The equation of state of the ionic t–V model on a chain with four-rings, pentagons and four sites per cell

Spinless fermions move on an infinite one-dimensional lattice with sites A, B, C and D in each cell. Each cell's bonds, with the far end's cell offset in brackets, are of four types:
  α: A–C, B–C
  β: A–D, B–D
  γ: C–D(1)
  δ: D–A(1), D–B(1)
Coordination numbers are 3 for A, B and C, and 5 for D.

  H = Σ_bonds [−t T_ij + V n_i n_j] + Σ_sites ε n_i,

with T_ij = c†_i c_j + h.c. and n_i = c†_i c_i. Here t = 1 and V = 3; ε = 0.25 on A and B; ε = −0.25 on C and D. Let e(n) be the ground-state energy per site at n fermions per site. What do bounds on it prove about the chemical potential, the charge gap at n = 3/4 and phase separation?

Bounds are rounded outwards (lower ones down, upper ones up), and the lines' intercepts down; a tiny safety margin can shift even round values. Percentages come from the printed numbers.

Lower bounds come from Anderson's argument. In a symmetry-averaged state equivalent terms have equal means, so one cell of H − μ Σ n_i has the same mean as any cluster operator h with the same total coefficient for each type of term. That mean is at least the lowest level of h over all particle numbers. The equivalent sites are A ~ B. The coefficients are optimized on the sites D0 A1 B1 C1 D1 D2, and then on D0 A1 B1 C1 D1 A2 B2 C2 D2 A3 B3 C3 D3, there with T_ij and n_i n_j allowed on further pairs, in 5 s a point. Sites are named by position, so B1 is site B of cell 1. Upper bounds are from matrix-product states of bond dimension up to 56. The gap between the two is given relative to the energy that the upper bound gains over uncorrelated sites, filled at random so as to minimize just the on-site terms.

At n = 3/4, with sites numbered from 1 as listed, the coefficients on six sites, at μ = 14.48, round to
  h = −2(T_24 + T_34)/2 − 2(T_25 + T_35)/2 − T_46 − 2(T_12 + T_13)/2 + 6(n_2 n_4 + n_3 n_4)/2 + 6(n_2 n_5 + n_3 n_5)/2 + 3 n_4 n_6 + 6(n_1 n_2 + n_1 n_3)/2 − 28.46(n_2 + n_3)/2 − 14.73 n_4 − 5.78 n_1 − 5.79 n_5 − 3.16 n_6.
With 0, 1, 2, … fermions the lowest levels are about 0.00, −16.13, −29.38, −37.825, −37.824, −37.826, −36.92. The proved minimum gives e ≥ [−37.8265 + 14.48 × 3]/4 ≥ 1.4033. A separate certificate, not shown, has less rounded coefficients, and its own minimum over all particle numbers gives 1.4037.

The table's other lower bounds, including all those on 13 sites, come from separate certificates that are not shown. Unless stated otherwise, what follows uses the better lower bound in each row. Each certificate holds at every density, as a line of slope μ below e(n).
n | lower bound, 6 sites | lower bound, 13 sites | upper bound | uncorrelated sites | gap | the better bound's line
1/8 | −0.4601 | −0.4043 | −0.3859 | 0.0156 | 4.6% | −0.1416 − 2.102n
1/4 | −0.6656 | −0.5344 | −0.5109 | 0.1250 | 3.7% | −0.5327 − 0.007n
3/8 | −0.5850 | −0.3857 | −0.3611 | 0.3281 | 3.6% | −1.0221 + 1.697n
1/2 | −0.3342 | −0.1284 | −0.1271 | 0.6250 | 0.17% | −1.5849 + 2.913n
7/12 | 0.0754 | 0.3451 | 0.3553 | 1.3958 | 0.98% | −3.0342 + 5.793n
5/8 | 0.3284 | 0.5907 | 0.6069 | 1.7813 | 1.4% | −3.1568 + 5.996n
3/4 | 1.4037 | 1.4107 | 1.4111 | 2.9375 | 0.026% | −7.1273 + 11.384n
5/6 | 2.6103 | 2.6313 | 2.6365 | 3.7083 | 0.49% | −9.9262 + 15.069n
7/8 | 3.2309 | 3.2669 | 3.2722 | 4.0938 | 0.65% | −10.4015 + 15.621n
Exactly, e(0) = 0 and e(1) = 5.25.

Since e is convex, its slopes on either side of n lie between those of any chords to a lower and a higher density. The best chords give:
  n = 1/8: μ ≥ (−0.4043 − 0)/0.125 ≥ −3.24 and μ ≤ (−0.5109 + 0.4043)/0.125 ≤ −0.85
  n = 1/4: μ ≥ (−0.5344 + 0.3859)/0.125 ≥ −1.19 and μ ≤ (−0.3611 + 0.5344)/0.125 ≤ 1.39
  n = 3/8: μ ≥ (−0.3857 + 0.5109)/0.125 ≥ 1.00 and μ ≤ (−0.1271 + 0.3857)/0.125 ≤ 2.07
  n = 1/2: μ ≥ (−0.1284 + 0.3611)/0.125 ≥ 1.86 and μ ≤ (0.3553 + 0.1284)/(1/12) ≤ 5.81
  n = 7/12: μ ≥ (0.3451 + 0.1271)/(1/12) ≥ 5.66 and μ ≤ (0.6069 − 0.3451)/(1/24) ≤ 6.29
  n = 5/8: μ ≥ (0.5907 + 0.1271)/0.125 ≥ 5.74 and μ ≤ (1.4111 − 0.5907)/0.125 ≤ 6.57
  n = 3/4: μ ≥ (1.4107 − 0.6069)/0.125 ≥ 6.43 and μ ≤ (2.6365 − 1.4107)/(1/12) ≤ 14.71
  n = 5/6: μ ≥ (2.6313 − 1.4111)/(1/12) ≥ 14.64 and μ ≤ (3.2722 − 2.6313)/(1/24) ≤ 15.39
  n = 7/8: μ ≥ (3.2669 − 2.6365)/(1/24) ≥ 15.12 and μ ≤ (5.25 − 3.2669)/0.125 ≤ 15.87
The charge gap at n = 3/4, the jump of the slope, is at most 14.71 − 6.43 = 8.28. Chords cannot show that it is positive.

If two densities coexist, e is linear between them. That rules out these pairs, and any that enclose them:
  0 and 1/4: mixed with weights 1/2 and 1/2, they have energy at least −0.2672, but e(1/8) ≤ −0.3859;
  1/8 and 3/8: mixed with weights 1/2 and 1/2, they have energy at least −0.3950, but e(1/4) ≤ −0.5109;
  1/4 and 1/2: mixed with weights 1/2 and 1/2, they have energy at least −0.3314, but e(3/8) ≤ −0.3611;
  3/8 and 7/12: mixed with weights 2/5 and 3/5, they have energy at least 0.0527, but e(1/2) ≤ −0.1271;
  7/12 and 3/4: mixed with weights 3/4 and 1/4, they have energy at least 0.6115, but e(5/8) ≤ 0.6069;
  5/8 and 5/6: mixed with weights 2/5 and 3/5, they have energy at least 1.8150, but e(3/4) ≤ 1.4111;
  3/4 and 7/8: mixed with weights 1/3 and 2/3, they have energy at least 2.6481, but e(5/6) ≤ 2.6365;
  5/6 and 1: mixed with weights 3/4 and 1/4, they have energy at least 3.2859, but e(7/8) ≤ 3.2722.

At a given μ the density minimizes e − μn. A line a + sn and a trial value Φ of e − μn then require a + (s − μ)n ≤ Φ.
  At μ = 1.5 the state with n = 3/8 reaches −0.9236, so n ≥ (−0.9236 + 0.5327)/(−0.007 − 1.5) ≥ 0.25 and n ≤ (−0.9236 + 1.5849)/(2.913 − 1.5) ≤ 0.47.
  At μ = 5 the state with n = 1/2 reaches −2.6271, so n ≥ (−2.6271 + 1.5849)/(2.913 − 5) ≥ 0.49 and n ≤ (−2.6271 + 3.0342)/(5.793 − 5) ≤ 0.52.
  At μ = 8.5 the state with n = 3/4 reaches −4.9639, so n ≥ (−4.9639 + 3.1568)/(5.996 − 8.5) ≥ 0.72 and n ≤ (−4.9639 + 7.1273)/(11.384 − 8.5) ≤ 0.76.
  At μ = 12 the state with n = 3/4 reaches −7.5889, so n ≥ (−7.5889 + 7.1273)/(11.384 − 12) ≥ 0.74 and n ≤ (−7.5889 + 9.9262)/(15.069 − 12) ≤ 0.77.